The 4fδ level of AlHe¹⁴⁺ at R = 0.4 bohr

An electron in ℝ³ has H = −½Δ − 13/r_A − 2/r_B in atomic units, with A and B fixed 0.4 apart. In ξ = (r_A+r_B)/0.4 and η = (r_B−r_A)/0.4, 4fδ has axial angular momentum m = 2, no node in ξ and one node in η. We enclose the 4fδ eigenvalue E.

Bounds are rounded outwards (lower ones down, upper ones up). Gaps and percentages come from the printed numbers, unless stated otherwise.

At R = 0 the level is the 4f state of charge 15, at −225/32. 3dδ and 4fδ never cross, so at large R they end at −169/18 (n = 3 on A) and −169/32 (n = 4 on A), 4fδ with parabolic numbers n₁ = 0, n₂ = 1. The united-atom series −225/32 estimates −7.0313, without proof.

With E = −(25/2)p², 2r_Ar_B(H−E) splits into
X = −∂(ξ²−1)∂ + 4/(ξ²−1) + p²(ξ²−1) − 6ξ on ξ > 1 and Y = −∂(1−η²)∂ + 4/(1−η²) + p²(1−η²) − 4.4η on |η| < 1.
Let α be X's lowest eigenvalue, and β Y's second. Both grow with p, and they cancel at the p of 4fδ. So any p and λ with α ≥ λ ≥ −β prove E ≥ −(25/2)p², and the reverse inequalities prove the reverse.

For a lower bound take p = 0.75 and λ = −12.36, and put ν = 6/2p = 4 and x = 1.5(ξ−1). Expand in Laguerre functions, f = x e^(−x/2) Σ cₖLₖ⁽²⁾(x), whose squared norms go as the binomials C(k+2,2). X is the diagonal 3(k+3/2) − ν(ν−1) − 6, plus D†D with D = x d/dx + x/2 − 3, minus 3/(x+3). D†D is a sum of squares that link neighbouring k. The last term is −1 plus more squares, since f²x/(x+3) is the minimum of (f−d)² + xd²/3 over a second series d with coefficients dₖ. Dropping the squares that reach k ≥ 3 can only lower X + 12.36. It leaves a diagonal tail ≥ 6.86 and this form, exact in the proof and rounded here:
−2.14c₀² + 2.58c₁² + 23.16c₂² + (2c₀ + 3c₁)² + 3(c₁ + 4c₂)² + (c₀ − d₀)² + 3(c₁ − d₁)² + 6(c₂ − d₂)² + (d₀ − d₁)² + 4(d₁ − d₂)².
Gaussian elimination, here and below on the exact form, gives the pivots 2.00 (d₀), 2.36 (c₀), 7.39 (d₁), 1.92 (c₁), 7.38 (d₂), 2.22 (c₂). Each negative one counts an eigenvalue under λ, and with no negative pivot, α ≥ −12.36.

On series Σ (2l+1)uₗPₗ⁽²⁾(η) of associated Legendre functions, Y − 12.36 has the form Σ C(l+2,4)[(2l+1)(l²+l−16.76)uₗ² + 4.4(l+3)(uₗ−uₗ₊₁)² + 0.5625(l+3)(l+4)(uₗ−uₗ₊₂)²/(2l+3)]. Dropping the squares that reach l ≥ 7 leaves a tail ≥ 39.24 and this symmetric 5×5 band matrix:
l | diagonal | to l+1 | to l+2 | pivot
2 | −29.39 | −22 | −2.411 | −29.4
3 | 0.525 | −132 | −13.13 | 17.0
4 | 1077 | −462 | −42.95 | 79.5
5 | 6805 | −1232 | – | 2813
6 | 24243 | – | – | 23381
With one negative pivot, β ≥ 12.36 and E ≥ −(25/2)(0.75)² ≥ −7.032.

For an upper bound keep every square, but set the coefficients with k ≥ 3 or l ≥ 7 to zero, which can only raise α and β. At p = 0.747, λ = −12.4 and ν = 1000/249, X + 12.4 gives
−2.231c₀² + 2.272c₁² + 22.47c₂² + (2.016c₀ + 3c₁)² + 3(1.016c₁ + 4c₂)² + 6(0.01606c₂)² + (c₀ − d₀)² + 3(c₁ − d₁)² + 6(c₂ − d₂)² + 1.004(d₀ − d₁)² + 4.016(d₁ − d₂)² + 10.04d₂²,
which is about −5.5 at (d₀, c₀, d₁, c₁, d₂, c₂) = (5, 11, −1, −5, 0, 1), so α < −12.4. Y − 12.4 gives Σ C(l+2,4)[(2l+1)(l²+l−16.8)uₗ² + 4.4(l+3)(uₗ−uₗ₊₁)² + 0.558009(l+3)(l+4)(uₗ−uₗ₊₂)²/(2l+3)]:
l | diagonal | to l+1 | to l+2 | pivot
2 | −29.61 | −22 | −2.391 | −29.6
3 | −0.9798 | −132 | −13.02 | 15.4
4 | 1071 | −462 | −42.61 | −32.4
5 | 6897 | −1232 | – | 17012
6 | 27213 | – | – | 27256
With 2 negative pivots, β < 12.4 and E < −6.975.

Keeping N Laguerre and L Legendre terms, and tuning p, gives these bounds on E. The spreads are the distances between the two bounds on α, and on β, at the true p.
N | L | α spread | β spread | lower | upper | gap/(−E) | time
0 | 0 | – | – | −11.9 | none | – | 5 ms
2 | 3 | 0.4 | 0.6 | −7.41 | −6.91 | 7.1% | 7 ms
3 | 5 | 1×10⁻⁷ | 0.0003 | −7.02207 | −7.02190 | 0.0024% | 6 ms
3 | 7 | 1×10⁻⁷ | 2×10⁻⁸ | −7.021902740 | −7.021902667 | 1.0×10⁻⁶% | 9 ms
The first row, with no squares, solves 6p + 3/p − 9/p² = −0.6. With long cuts but one whole group of squares omitted, the bound is −10.00 without 4.4(1−η) (42% too low), −7.82 without D†D (11% too low), −7.34 without the differences of the dₖ (4.5% too low) and −7.22 without p²(1−η²) (2.8% too low). The estimate −7.0313 was 0.13% too low.

Uncertified, the eigenfunctions of X and Y for 4fδ have ⟨ξ⟩ = 4.803, ⟨ξ²⟩ = 26.05, ⟨η⟩ = 0.006 and ⟨η²⟩ = 0.316. So ⟨1/r_A⟩ = 5(4.803 + 0.006)/(26.05 − 0.316) = 0.934, ⟨1/r_B⟩ = 5(4.803 − 0.006)/(26.05 − 0.316) = 0.932. Their unrounded values give ⟨−½Δ⟩ = 6.99 and, by the virial theorem, dE/dR = 0.086.

Going through the components of 4f, cuts that reach a gap of 0.01% before rounding give:
level | ξ, η nodes | p | N | L | E
4fσ | 0, 3 | 0.76 | 4 | 7 | [−7.1330, −7.1327]
4fπ | 0, 2 | 0.75 | 4 | 6 | [−7.0992, −7.0989]
4fδ | 0, 1 | 0.75 | 3 | 5 | [−7.0221, −7.0219]
4fφ | 0, 0 | 0.74 | 3 | 4 | [−6.9280, −6.9276]
This proves 4fσ < 4fπ < 4fδ < 4fφ.